A two-electron InP quantum dot in a magnetic field

Two electrons move in a continuous plane with ħω₀ = 3 meV of parabolic confinement and a perpendicular field of 4 T. InP is modelled by one band with m* = 0.08, dielectric constant 12.5 and |g*| = 1.3, taking 1 hartree = 27211.4 meV and μ_B = 0.057884 meV/T as exact. Is the ground state a singlet or a triplet?

Bounds on ε, on energies and on the fields at which levels change order are rounded outwards (lower ones down, upper ones up). Percentages come from the printed bounds.

In meV, ½ħω_c = 0.057884 × 4/0.08 = 2.8942, ħω = √(3² + 2.8942²) = 4.1685, and the effective hartree is 27211.4 × 0.08/12.5² = 13.932. So the relative motion is p² + r²/4 + λ/r with λ = √(13.932/4.1685) = 1.8282. If λ/r raises its lowest level of angular momentum m by ε, the energy is 4.1685(2 + m + ε) − 2.8942m, less 1.3 × 0.057884 × 4 = 0.3010 for the triplets of odd m. Only m ≥ 0 can win.

In the free state, Bazley gives ε ≥ min(λ/⟨r⟩, 2), and first order ε ≤ λ⟨r⟩/(2m + 1). The tangent 1/r ≥ 3/2a − r²/2a³ leaves an oscillator.
m | ⟨r⟩ | Bazley | a | tangent | first order
0 | √(π/2) | 1.458 | 1.8 | 1.5235 + 1(√0.3730 − 1), so 1.134 | 2.292
1 | (3/2)√(π/2) | 0.972 | 2.2 | 1.2465 + 2(√0.6566 − 1), so 0.867 | 1.146
2 | (15/8)√(π/2) | 0.777 | 2.6 | 1.0547 + 3(√0.7920 − 1), so 0.724 | 0.860

Now let f be that state times n powers of r. Rayleigh–Ritz gives upper bounds, and the inner projection λ/r ≥ λ|g⟩⟨g|r|g⟩⁻¹⟨g|, on the functions g = (free Hamiltonian − energy)f, gives lower ones.
m | at λ = 0 | simple bounds | n = 8
0 | 8.337 | [14.414, 17.892] | [15.03948, 15.03949]
1 | 9.310 | [13.362, 14.088] | [13.69223, 13.69224]
2 | 10.886 | [14.124, 14.471] | [14.32309, 14.32310]
The tangent at a = 2.9 puts m = 3 above 14.500 even with the Zeeman term, and rises by about 0.95 for each further m. So the ground state is the m = 1 triplet, with the m = 2 singlet 0.63085 to 0.63087 meV higher. The simple bounds already decide among the listed m.

The first five m have these energies at other fields, where a higher m may lie lower.
B (T) | ħω | λ | m = 0 | m = 1 | m = 2 | m = 3 | m = 4
0 | √(9 + 0²) = 3.000 | 2.155 | [11.457, 11.458] | [12.667, 12.668] | [14.896, 14.897] | [17.459, 17.460] | [20.171, 20.172]
1 | √(9 + 0.7236²) = 3.086 | 2.125 | [11.727, 11.728] | [12.183, 12.184] | [13.836, 13.837] | [15.679, 15.680] | [17.824, 17.825]
2 | √(9 + 1.447²) = 3.331 | 2.045 | [12.489, 12.490] | [12.276, 12.277] | [13.487, 13.488] | [14.756, 14.757] | [16.486, 16.487]
6 | √(9 + 4.341²) = 5.277 | 1.625 | [18.308, 18.309] | [16.011, 16.012] | [16.309, 16.310] | [16.193, 16.194] | [17.190, 17.191]
8 | √(9 + 5.7884²) = 6.5196 | 1.462 | [21.867, 21.868] | [18.735, 18.736] | [18.834, 18.835] | [18.289, 18.290] | [19.185, 19.186]
12 | √(9 + 8.6826²) = 9.1863 | 1.232 | [29.240, 29.241] | [24.650, 24.651] | [24.549, 24.550] | [23.336, 23.337] | [24.219, 24.220]

These selected pairs of levels provably change order:
m | n | between (T) | width/upper end | time
0 and 1 | 2 | 1.58 and 1.72 | 8.1% | 0.31 s
0 and 1 | 3 | 1.66855 and 1.66900 | 0.027% | 0.25 s
0 and 1 | 4 | 1.66867 and 1.66869 | 0.0012% | 0.23 s
1 and 3 | 8 | 6.51855 and 6.51856 | 0.00015% | 0.27 s
1 and 2 | 8 | 9.51571 and 9.51572 | 0.00011% | 0.34 s